Local energies of the spin-½ XYZ bond-alternating chain

Each cell n ∈ ℤ has spins aₙ and bₙ of length ½ (ħ = 1), and

H = Σₙ [−aˣₙbˣₙ − 0.5 (aʸₙbʸₙ + bˣₙaˣₙ₊₁) − 0.8 aᶻₙbᶻₙ − 0.25 bʸₙaʸₙ₊₁ − 0.4 bᶻₙaᶻₙ₊₁].

Bound the ground-state energy per cell, e, by Barta's inequality with Jastrow functions.

Bounds are rounded outwards (lower ones down, upper ones and ⟨H⟩ up). Gaps come from the printed bounds.

No off-diagonal element in the z basis is positive. The ground state is then nonnegative, so for any ψ > 0, e is an average of the local energy Hψ/ψ per cell over configurations, and at least its minimum. A pattern lists the sites in the order a₁, b₁, a₂, … and repeats.

For ψ = 1 the local energy is −0.4875 on ↑↑, −0.2625 on ↑↓, −0.375 on ↑↑↑↓, −0.4125 on ↑↑↓↓ and −0.4375 on ↑↑↑↑↓↓, and a search of all patterns finds nothing lower than −0.4875.

For ψ = Πₙ u^(2 (aᶻₙbᶻₙ + bᶻₙaᶻₙ₊₁)), lowering aᶻₙ and lowering bᶻₙ multiplies ψ by u^(−2bᶻₙ₋₁ − 2aᶻₙ₊₁); lowering aᶻₙ and raising bᶻₙ, by u^(−2bᶻₙ₋₁ + 2aᶻₙ₊₁); lowering bᶻₙ and lowering aᶻₙ₊₁, by u^(−2aᶻₙ − 2bᶻₙ₊₁); lowering bᶻₙ and raising aᶻₙ₊₁, by u^(−2aᶻₙ + 2bᶻₙ₊₁) (with the values before the move).

pattern | local energy | at u = 8/7
↑↑ | −0.3 − 0.1875u⁻² | −0.4436
↑↓ | 0.3 − 0.5625u² | −0.4347
↑↑↑↓ | −0.375 | −0.3750
↑↑↓↓ | −0.1 − 0.1875u⁻² − 0.125u² | −0.4068
↑↑↑↑↓↓ | −0.25 − (7/48)u⁻² − (1/24)u² | −0.4161

Each piece of the local energy depends on at most four consecutive spins, so a configuration is a path through overlapping words, and the lowest is a cycle. The table shows a few, including the lowest from a search of them all, the pattern ↑↑, so e ≥ −0.4436.

For ψ = Πₙ u^(2 aᶻₙbᶻₙ) v^(2 (aᶻₙaᶻₙ₊₁ + bᶻₙbᶻₙ₊₁)) w^(2 bᶻₙaᶻₙ₊₁), lowering aᶻₙ and lowering bᶻₙ multiplies ψ by v^(−2aᶻₙ₋₁ − 2bᶻₙ₋₁ − 2aᶻₙ₊₁ − 2bᶻₙ₊₁) w^(−2bᶻₙ₋₁ − 2aᶻₙ₊₁); lowering aᶻₙ and raising bᶻₙ, by v^(−2aᶻₙ₋₁ + 2bᶻₙ₋₁ − 2aᶻₙ₊₁ + 2bᶻₙ₊₁) w^(−2bᶻₙ₋₁ + 2aᶻₙ₊₁); lowering bᶻₙ and lowering aᶻₙ₊₁, by u^(−2aᶻₙ − 2bᶻₙ₊₁) v^(−2bᶻₙ₋₁ − 2aᶻₙ − 2bᶻₙ₊₁ − 2aᶻₙ₊₂); lowering bᶻₙ and raising aᶻₙ₊₁, by u^(−2aᶻₙ + 2bᶻₙ₊₁) v^(−2bᶻₙ₋₁ + 2aᶻₙ − 2bᶻₙ₊₁ + 2aᶻₙ₊₂).

pattern | local energy | at u = 15/11, v = 24/23, w = 17/15
↑↑ | −0.3 − 0.0625u⁻²v⁻⁴ − 0.125v⁻⁴w⁻² | −0.41043
↑↓ | 0.3 − 0.375v⁻⁴w² − 0.1875u²v⁻⁴ | −0.4003
↑↑↑↓ | −0.375 | −0.3750
↑↑↓↓ | −0.1 − 0.1875u⁻²v⁴ − 0.125v⁴w² | −0.4099
↑↑↓↑↓↓ | −11/120 − 0.0625u⁻²v⁴ − 0.125w² − (1/12)v²w² | −0.4086
↑↑↓↑↓↓↑↓ | −0.0875 − 0.25w² | −0.4086
↑↓↑↓↓↑↓↑ | −0.175 − 0.125u² | −0.4074

With words of six spins, the search finds no cycle below the pattern ↑↑, so e ≥ −0.4105.

A matrix-product state of bond dimension 32 gives e ≤ −0.3906. Each row below optimizes one factor for every product of z components of its type and of even degree. Distances count places in the order above. The factors printed above were simplified, so a row of the same type can do better. A gap is the distance to −0.3906 as a fraction of |e| ≈ 0.3906.

products | factors | e ≥ | gap | some lowest patterns | ⟨H⟩ in ψ | time
pairs, distance ≤ 1 | 2 | −0.443 | 13% | ↑↑, ↑↓, ↓↓ | −0.3838 | 0.01 s
pairs, distance ≤ 2 | 4 | −0.410 | 5.0% | ↑↑, ↓↓, ↑↑↓↓ | −0.38973 | 0.04 s
pairs, distance ≤ 3 | 6 | −0.407 | 4.2% | ↑↑, ↓↑, ↓↓ | −0.38974 | 0.02 s
pairs, distance ≤ 4 | 8 | −0.403 | 3.2% | ↑↑, ↓↑, ↓↓ | −0.39003 | 0.04 s
pairs, distance ≤ 5 | 10 | −0.402 | 2.9% | ↑↑, ↓↑, ↓↓ | −0.38999 | 0.1 s
pairs, distance ≤ 6 | 12 | −0.402 | 2.9% | ↑↑, ↓↑, ↓↓ | not computed | 0.5 s
degree ≤ 4, distance ≤ 3 | 8 | −0.4003 | 2.5% | ↑↑, ↓↑, ↓↓ | −0.39021 | 0.04 s
degree ≤ 4, distance ≤ 4 | 16 | −0.3962 | 1.4% | ↑↑, ↓↓, ↑↓↓↑ | −0.39051 | 0.1 s

So local energies and that state give −0.3962 ≤ e ≤ −0.3906. The lower bound comes from the optimized factors of the row “degree ≤ 4, distance ≤ 4”, by a separate certificate that is not printed. For comparison, locally translation-invariant density matrices on eight spins give e ≥ −0.3927 (1 s), a gap of 0.0021, which is 2.7 times narrower than the 0.0056 of local energies. Altogether, with those density matrices, −0.3927 ≤ e ≤ −0.3906.